What does it cost to align the spins of Cm³²⁺?

The curium ion Cm³²⁺ has 64 electrons and a fixed nucleus, with H = Σᵢ(−½∇ᵢ² − 96/rᵢ) + W (continuum, nonrelativistic, atomic units), where W sums 1/rᵢⱼ over 2016 pairs. Bound the lowest energy E(S) at total spin S = 0, 5, 10, 14, 19, 24, 27, 31 and 32, and compare it with the ground state's, E₀.

Bounds, including those on the percentage cost of full polarization, are rounded outwards (lower ones down, upper ones up). Gaps and percentages come from the printed numbers.

The Hartree–Fock determinant [Kr] 4d¹⁰ 4f¹⁴ 5s² 5p² ³P gives E₀ ≤ −27938. A multiplet of spin S or more has a component with 32 + S electrons up and 32 − S down, which fill levels separately. Without W, shell n holds n² of each at −4608/n²:

S | up, by shell | down, by shell | Σ 1/(2n²) | E(S) ≥
0 | 1 + 4 + 9 + 16 + 2 | 1 + 4 + 9 + 16 + 2 | 102/25 | −37602
5 | 1 + 4 + 9 + 16 + 7 | 1 + 4 + 9 + 13 | 3237/800 | −37291
10 | 1 + 4 + 9 + 16 + 12 | 1 + 4 + 9 + 8 | 399/100 | −36772
14 | 1 + 4 + 9 + 16 + 16 | 1 + 4 + 9 + 4 | 789/200 | −36358
19 | 1 + 4 + 9 + 16 + 21 | 1 + 4 + 8 | 1739/450 | −35615
24 | 1 + 4 + 9 + 16 + 25 + 1 | 1 + 4 + 3 | 265/72 | −33920
27 | 1 + 4 + 9 + 16 + 25 + 4 | 1 + 4 | 32/9 | −32768
31 | 1 + 4 + 9 + 16 + 25 + 8 | 1 | 28/9 | −28672
32 | 1 + 4 + 9 + 16 + 25 + 9 | 0 | 21/8 | −24192

This already excludes S = 32 for the ground state. Smearing the 64 electrons to Gaussians of width s lowers their repulsion, and their difference from a screening charge (charges q shaped like exp(−r²/a²)) has a positive Coulomb energy. Dropping that square gives Onsager's inequality W ≥ Σᵢu(rᵢ) − D, with u(r) = maxₛ[Σq erf(r/√(a² + s²))/r − 1/(√(2π)s)] and D = ΣΣqq′/√(π(a² + a′²)). That leaves independent electrons, whose lowest levels we add up. In −½∇² − 96/r + u with no condition on the spin, (q, a) = (2, 0.016), (6.6, 0.048), (18.1, 0.12), (36.8, 0.31) gives D ≤ 8370.66 and, per electron, the lower bounds 1s² −4101.35, 2s² −753.17, 2p⁶ −733.06, 3s² −220.96, 3p⁶ −210.58, 3d¹⁰ −190.67, 4s² −82.96, 4p⁶ −78.00, 4d¹⁰ −68.59, 4f¹⁴ −55.52, 5s² −41.50, 5p² −39.26, so E₀ ≥ −19978.12 − 8370.66 ≥ −28349.

Refitting the screening for each S, and taking a determinant of that spin, brackets each excitation energy:

S | determinant | E(S) ≤ | E(S) ≥ | E(S) − E₀
0 | [Kr] 4d¹⁰ 4f¹⁴ 5s² 5p² | −27938 | −28349 | 0 to 411
5 | [Kr] 4d¹⁰ 4f¹¹ 5s 5p³ 5d³ | −27879 | −28284 | 0 to 470
10 | [Kr] 4d⁹ 4f⁷ 5s 5p³ 5d⁵ 5f³ | −27744 | −28136 | 0 to 605
14 | [Kr] 4d⁵ 4f⁷ 5s 5p³ 5d⁵ 5f⁷ | −27580 | −27959 | 0 to 769
19 | [Ar] 3d⁹ 4s 4p³ 4d⁵ 4f⁷ 5s 5p³ 5d⁵ 5f⁷ 5g⁵ | −27171 | −27528 | 410 to 1178
24 | [Ne] 3s² 3p⁵ 3d⁵ 4s 4p³ 4d⁵ 4f⁷ 5s 5p³ 5d⁵ 5f⁷ 5g⁹ 6s | −26224 | −26546 | 1392 to 2125
27 | [Ne] 3s 3p³ 3d⁵ 4s 4p³ 4d⁵ 4f⁷ 5s 5p³ 5d⁵ 5f⁷ 5g⁹ 6s 6p³ | −25567 | −25862 | 2076 to 2782
31 | 1s² 2s 2p³ 3s 3p³ 3d⁵ 4s 4p³ 4d⁵ 4f⁷ 5s 5p³ 5d⁵ 5f⁷ 5g⁹ 6s 6p³ 6d⁴ | −22441 | −22670 | 5268 to 5908
32 | 1s 2s 2p³ 3s 3p³ 3d⁵ 4s 4p³ 4d⁵ 4f⁷ 5s 5p³ 5d⁵ 5f⁷ 5g⁹ 6s 6p³ 6d⁵ | −18245 | −18437 | 9501 to 10104

Here are the certificates for four of these rows. For S = 14, (q, a) = (2.6, 0.018), (9.7, 0.06), (24.1, 0.16), (27.4, 0.46) and D ≤ 7662.83 (the unrounded sum of self-energies near 150, 626, 1448, 651 and cross terms near 454, 439, 175, 1544, 646, 1530). For S = 19, (q, a) = (2.2, 0.017), (8.5, 0.054), (22.6, 0.15), (30.3, 0.46) and D ≤ 7293.89 (the unrounded sum of self-energies near 114, 534, 1358, 796 and cross terms near 373, 372, 163, 1360, 627, 1597). For S = 27, (q, a) = (2.4, 0.018), (8.9, 0.057), (16.7, 0.17), (35.5, 0.47) and D ≤ 6305.25 (the unrounded sum of self-energies near 128, 554, 654, 1070 and cross terms near 403, 265, 204, 935, 753, 1338). For S = 32, (q, a) = (2.8, 0.03), (9.8, 0.097), (23.7, 0.26), (27.5, 0.58) and D ≤ 5240.50 (the unrounded sum of self-energies near 104, 395, 862, 520 and cross terms near 305, 286, 150, 944, 517, 1157). Lower bounds on the filled levels:

subshell | S = 14 | S = 19 | S = 27 | S = 32
1s | 1↑ 1↓ −4116.49 | 1↑ 1↓ −4130.60 | 1↑ 1↓ −4172.62 | 1↑ −4279.65
2s | 1↑ 1↓ −768.56 | 1↑ 1↓ −779.87 | 1↑ 1↓ −815.91 | 1↑ −870.96
2p | 3↑ 3↓ −748.43 | 3↑ 3↓ −760.17 | 3↑ 3↓ −797.58 | 3↑ −860.65
3s | 1↑ 1↓ −235.03 | 1↑ 1↓ −242.59 | 1↑ −265.43 | 1↑ −288.77
3p | 3↑ 3↓ −224.83 | 3↑ 3↓ −232.71 | 3↑ −256.77 | 3↑ −282.51
3d | 5↑ 5↓ −205.35 | 5↑ 4↓ −214.01 | 5↑ −241.06 | 5↑ −270.22
4s | 1↑ 1↓ −92.43 | 1↑ −96.21 | 1↑ −106.18 | 1↑ −115.96
4p | 3↑ 3↓ −87.55 | 3↑ −91.45 | 3↑ −101.81 | 3↑ −112.31
4d | 5↑ −78.42 | 5↑ −82.56 | 5↑ −93.87 | 5↑ −105.19
4f | 7↑ −66.17 | 7↑ −70.72 | 7↑ −83.68 | 7↑ −95.01
5s | 1↑ −44.99 | 1↑ −46.49 | 1↑ −50.18 | 1↑ −54.44
5p | 3↑ −42.68 | 3↑ −44.19 | 3↑ −47.95 | 3↑ −52.42
5d | 5↑ −38.46 | 5↑ −39.99 | 5↑ −43.89 | 5↑ −48.49
5f | 7↑ −33.05 | 7↑ −34.57 | 7↑ −38.60 | 7↑ −42.91
5g | empty | 5↑ −28.97 | 9↑ −32.31 | 9↑ −35.89
6s | empty | empty | 1↑ −28.77 | 1↑ −30.40
6p | empty | empty | 3↑ −27.63 | 3↑ −29.32
6d | empty | empty | empty | 5↑ −27.25

So E(14) ≥ −20295.35 − 7662.83 ≥ −27959, E(19) ≥ −20233.74 − 7293.89 ≥ −27528, E(27) ≥ −19556.43 − 6305.25 ≥ −25862 and E(32) ≥ −13196.01 − 5240.50 ≥ −18437. As −27528 > −27938, every ground state of Cm³²⁺ has S ≤ 18. S = 14 is not excluded: its determinant is 358 above the best one, but its gap is 379. Between neighbouring rows the bounds prove E(14) < E(19), E(19) < E(24), E(24) < E(27), E(27) < E(31) and E(31) < E(32).

Each gap, split by evaluating the steps in the determinant, against its exchange energy X (uncertified):

S | gap | smearing loss | dropped square | the rest | X | gap/X
0 | 411 | 179 | 229 | 3 | 426 | 0.96
5 | 405 | 176 | 225 | 4 | 422 | 0.96
10 | 392 | 170 | 218 | 4 | 416 | 0.94
14 | 379 | 164 | 212 | 3 | 414 | 0.92
19 | 357 | 154 | 201 | 2 | 411 | 0.87
24 | 322 | 136 | 183 | 3 | 395 | 0.82
27 | 295 | 123 | 170 | 2 | 390 | 0.76
31 | 229 | 92 | 135 | 2 | 359 | 0.64
32 | 192 | 71 | 119 | 2 | 335 | 0.57

From S = 0 to 32 the antiparallel pairs, which no Fermi hole keeps apart, go from 1024 to 0, and the smearing loss from 42% to 21% of X. Full polarization costs between 34.0% and 35.7% of the total binding energy.